A wire network of nine cells at flux 3/8 per square

· · · 1 ·
2 3 4 1 5
6 7 7 8 ·
· · 7 9 ·

Equal digits mark the unit squares of one cell, and thin wires follow the cells' outlines. With f = 3/8 flux quanta per square, bound the lowest eigenvalue λ of (−i d/ds − a)², where a is the vector potential along a wire and junctions are Kirchhoff. In a superconductor, λ sets the Little–Parks shift of Tc.

Bounds are rounded outwards (lower ones down, upper ones up). Percentages come from the printed bounds.

From the picture's lower left corner, the junctions are at A(1, 3), B(2, 3), C(3, 3), D(4, 3), E(0, 2), F(1, 2), G(2, 2), H(3, 2), I(4, 2), J(1, 1), K(3, 1), L(4, 1), M(3, 0). A ring of length P whose flux is δ from an integer costs at least (2πδ/P)². Share out each wire's kinetic energy among rings:

cells enclosed | wires | P | flux | level | share | share×level ≥
1 | CD CH DI HI | 6 | 3/4 | π²/144 | 1/5 | 0.0137
2 | AE AF EF | 4 | 3/8 | 9π²/256 | 1/5 | 0.0693
3 | AB AF BG FG | 4 | 3/8 | 9π²/256 | 1/5 | 0.0693
5 | DI DI′ | 4 | 3/8 | 9π²/256 | 1/5 | 0.0693
6 | EF EJ FJ | 4 | 3/8 | 9π²/256 | 1/5 | 0.0693
8 | HI HK IL KL | 4 | 3/8 | 9π²/256 | 1/10 | 0.0346
9 | KL KM LM | 4 | 3/8 | 9π²/256 | 1/5 | 0.0693
3, 7 | AB AF BG FJ GH HK JM KM | 10 | 3/2 | π²/100 | 1/10 | 0.0098
4, 7 | BC BG CH FG FJ HK JM KM | 10 | 3/2 | π²/100 | 3/10 | 0.0296
6, 7 | EF EJ FG GH HK JM KM | 10 | 3/2 | π²/100 | 1/10 | 0.0098
7, 8 | FG FJ GH HI IL JM KL KM | 10 | 3/2 | π²/100 | 1/5 | 0.0197
7, 9 | FG FJ GH HK JM KL LM | 10 | 3/2 | π²/100 | 1/10 | 0.0098
1, 4, 5 | BC BG CD DI′ GH HI | 10 | 3/2 | π²/100 | 2/5 | 0.0394
1, 5, 8 | CD CH DI′ HK IL KL | 10 | 3/2 | π²/100 | 1/5 | 0.0197
1, 8, 9 | CD CH DI HK IL KM LM | 10 | 3/2 | π²/100 | 1/10 | 0.0098
2, 3, 4, 6 | AB AE BC CH EJ FG FJ GH | 10 | 3/2 | π²/100 | 1/10 | 0.0098
2, 3, 4, 6, 7, 8, 9 | AB AE BC CH EJ HI IL JM LM | 14 | 27/8 | 9π²/3136 | 1/10 | 0.0028
1, 2, 3, 4, 5, 6, 7, 8, 9 | AB AE BC CD DI′ EJ IL JM LM | 18 | 9/2 | π²/324 | 1/10 | 0.0030

No wire's shares may exceed 1 in all, and each wire collects share×level from every ring through it. The phase θ is for later.

wire | cells beside it | ℓ | θ = 2πf∫x dy | share used | cost per probability
AB | 3 | 1 | 0 | 3/5 | 0.0693 + 0.0098 + 0.0098 + 0.0028 + 0.0030 = 0.0947
AE | 2 | 2 | 0 | 1/2 | 0.0693 + 0.0098 + 0.0028 + 0.0030 = 0.0849
AF | 2, 3 | 1 | −3π/4 | 1/2 | 0.0693 + 0.0693 + 0.0098 = 0.1484
BC | 4 | 1 | 0 | 1 | 0.0296 + 0.0394 + 0.0098 + 0.0028 + 0.0030 = 0.0846
BG | 3, 4 | 1 | −3π/2 | 1 | 0.0693 + 0.0098 + 0.0296 + 0.0394 = 0.1481
CD | 1 | 3 | −3π/4 | 1 | 0.0137 + 0.0394 + 0.0197 + 0.0098 + 0.0030 = 0.0856
CH | 1, 4 | 1 | −9π/4 | 1 | 0.0137 + 0.0296 + 0.0197 + 0.0098 + 0.0098 + 0.0028 = 0.0854
DI | 1, 5 | 1 | −3π | 1/2 | 0.0137 + 0.0693 + 0.0098 = 0.0928
DI′ | 5 | 3 | −15π/4 | 9/10 | 0.0693 + 0.0394 + 0.0197 + 0.0030 = 0.1314
EF | 2, 6 | 1 | 0 | 1/2 | 0.0693 + 0.0693 + 0.0098 = 0.1484
EJ | 6 | 2 | 0 | 3/5 | 0.0693 + 0.0098 + 0.0098 + 0.0028 + 0.0030 = 0.0947
FG | 3, 7 | 1 | 0 | 1 | 0.0693 + 0.0296 + 0.0098 + 0.0197 + 0.0098 + 0.0098 = 0.1480
FJ | 6, 7 | 1 | −3π/4 | 1 | 0.0693 + 0.0098 + 0.0296 + 0.0197 + 0.0098 + 0.0098 = 0.1480
GH | 4, 7 | 1 | 0 | 1 | 0.0098 + 0.0098 + 0.0197 + 0.0098 + 0.0394 + 0.0098 = 0.0983
HI | 1, 8 | 1 | 0 | 1 | 0.0137 + 0.0346 + 0.0197 + 0.0394 + 0.0028 = 0.1102
HK | 7, 8 | 1 | −9π/4 | 1 | 0.0346 + 0.0098 + 0.0296 + 0.0098 + 0.0098 + 0.0197 + 0.0098 = 0.1231
IL | 8 | 1 | −3π | 4/5 | 0.0346 + 0.0197 + 0.0197 + 0.0098 + 0.0028 + 0.0030 = 0.0896
JM | 7 | 3 | −3π/2 | 1 | 0.0098 + 0.0296 + 0.0098 + 0.0197 + 0.0098 + 0.0028 + 0.0030 = 0.0845
KL | 8, 9 | 1 | 0 | 4/5 | 0.0346 + 0.0693 + 0.0197 + 0.0098 + 0.0197 = 0.1531
KM | 7, 9 | 1 | −9π/4 | 1 | 0.0693 + 0.0098 + 0.0296 + 0.0098 + 0.0197 + 0.0098 = 0.1480
LM | 9 | 2 | −3π | 3/5 | 0.0693 + 0.0098 + 0.0098 + 0.0028 + 0.0030 = 0.0947

The cheapest wire bounds the whole, so λ ≥ 0.0845, set by JM. From above, London's trial state has constant modulus. If its phase winds (1, 0, 1, 0, 0, 0, 1, 0, 1) times around the cells, its loop currents 2πj obey Kirchhoff's equations, with lengths as resistances and winding − flux as the source:

6j₁ − j₄ − j₅ − j₈ = 1 − 3/4
4j₂ − j₃ − j₆ = −3/8
−j₂ + 4j₃ − j₄ − j₇ = 1 − 3/8
−j₁ − j₃ + 4j₄ − j₇ = −3/8
−j₁ + 4j₅ = −3/8
−j₂ + 4j₆ − j₇ = −3/8
−j₃ − j₄ − j₆ + 8j₇ − j₈ − j₉ = 1 − 9/8
−j₁ − j₇ + 4j₈ − j₉ = −3/8
−j₇ − j₈ + 4j₉ = 1 − 3/8

Thus j ≈ (0.00425, −0.09657, 0.11071, −0.06912, −0.09269, −0.12201, −0.01645, −0.06268, 0.13647), and Σj×(right side) ≈ 0.32376. Times 4π², over the total length 30, this gives λ ≤ 0.4261. The windings (1, 1, 0, 0, 0, 0, 2, 0, 0) give the next-lowest value, 0.4277.

Solving on each wire gives an exact count. The levels below k² number Σ⌊kℓ/π⌋ plus the negative pivots of the Hermitian matrix with diagonal Σ cot kℓ and off-diagonals −Σexp(iθ)/sin kℓ.

Here every kℓ is below π, so only the pivots count.

k | pivots, A to M | count
0.5319 | 3.95, 4.11, 2.43, 1.24, 2.36, 4.47, 3.16, 3.97, 1.51, 1.15, 2.94, 0.156, 0.021 | 0
0.532 | 3.95, 4.11, 2.43, 1.24, 2.36, 4.47, 3.16, 3.97, 1.51, 1.15, 2.93, 0.141, −0.0015 | 1

The count gives 0.28291 ≤ λ ≤ 0.28303. The rings reach 30% of that upper bound, and London's exceeds it by 51%.

The three methods at this and other fields:

flux f | rings' bound, best shares | λ | London's bound | windings
1/12 | 0.0337 | 0.0720 to 0.0721 | 0.0787 | (0, 0, 0, 0, 0, 0, 0, 0, 0)
1/6 | 0.0734 | 0.136 to 0.137 | 0.158 | (0, 0, 0, 0, 0, 0, 1, 0, 0)
1/4 | 0.0685 | 0.192 to 0.193 | 0.235 | (1, 0, 0, 0, 0, 0, 1, 0, 0)
1/3 | 0.0438 | 0.262 to 0.263 | 0.366 | (1, 0, 1, 0, 0, 0, 1, 0, 0)
3/8 | 0.0890 | 0.28291 to 0.28303 | 0.427 | (1, 0, 1, 0, 0, 0, 1, 0, 1)
5/12 | 0.0503 | 0.285 to 0.286 | 0.455 | (1, 0, 1, 0, 0, 1, 1, 0, 1)
1/2 | 0.131 | 0.308 to 0.309 | 0.495 | (1, 0, 1, 0, 1, 1, 1, 1, 0)